Temple and Schur bounds for Fe₄ as a square with coupled diagonals

All 4 sites are Fe³⁺ (s = 5/2). H = Σ J Sᵢ·Sⱼ over 6 bonds (model values, cm⁻¹):
J = 30 on 1–3, 2–4
J = 10 on 1–2, 1–4, 3–4
J = 9 on 2–3
Bound E(S), the lowest energy of total spin S, and find the ground state's spin.

Bounds are rounded outwards (lower ones down, upper ones up), and the squared elements w and the terms of Schur's sum are rounded up. Errors and differences come from the printed numbers.

With S(…) summing spins, H is H₀ = 30 S₁·S₃ + 30 S₂·S₄ + 10 S(1,3)·S(2,4) plus V = −S₂·S₃. If S(1,3) and S(2,4) have spins a and b, H₀ has Kambe's levels ε = 10 a(a+1) + 10 b(b+1) + 5 S(S+1) − 525. Also −S₂·S₃ ≥ −(5/2)×(5/2) = −6.25.

By Weyl, a sector's nth level is at least its nth ε − 6.25; ρ is this bound for n = 2. Its first Kambe state has ⟨H⟩ = η ≥ E, where each bond of V adds J × projection factors × the dot product of the groups it joins. V's squared elements w to other states follow from 6j symbols, and only nonzero ones are listed. Temple gives E ≥ η − Σw/(ρ − η) if η < ρ. The Schur complement gives E ≥ L if L < ρ and Σ w/(ε − 6.25 − L) ≤ η − L.

S = 0, 6 multiplets: (a, b) = (0, 0) at ε = −525, (1, 1) at −485, (2, 2) at −405, (3, 3) at −285, …
  η = −525 + 0 = −525, and ρ = −491.25.
  To (1, 1) at −485: w < 25.521
  Temple: E ≥ −525 − 25.521/33.75 ≥ −525.757.
  Schur: L = −525.74 works, as 25.521/34.49 ≤ 0.73996 ≤ 0.74.

S = 1, 15 multiplets: (a, b) = (0, 1) at ε = −495, (1, 0) at −495, (1, 1) at −475, (1, 2) at −435, …
  η = −495 + 0 = −495. The lowest ε is degenerate, so Weyl's E ≥ −501.25 stands.

Diagonalization certifies −525.62272 ≤ E(0) ≤ −525.62271. Errors from that upper end, relative to η − E ≈ −525 + 525.62271 = 0.62271, with Schur and Ritz keeping the lowest Kambe states exactly:
  Weyl: ≥ −531.25 (904%)
  Temple: ≥ −525.757 (22%)
  1 state: ≥ −525.74 (19%), ≤ −525 (100%)
  2 states: ≥ −525.62286 (0.024%), ≤ −525.6206 (0.34%)
  3 states: ≥ −525.62272 (<0.01%), ≤ −525.62271 (<0.01%)
With the true second level, about −484.088, in place of ρ, Temple's formula would give −525 − 25.521/40.912 ≈ −525.6238, an error of 0.18%.

For other spins Weyl gives E(2) ≥ −461.25 from (1, 1), E(3) ≥ −391.25 from (1, 2), E(4) ≥ −311.25 from (2, 2), and no less for the rest. So S = 0 is lowest, by between −501.25 + 525.62271 = 24.37271 and −495 + 525.62272 = 30.62272 cm⁻¹.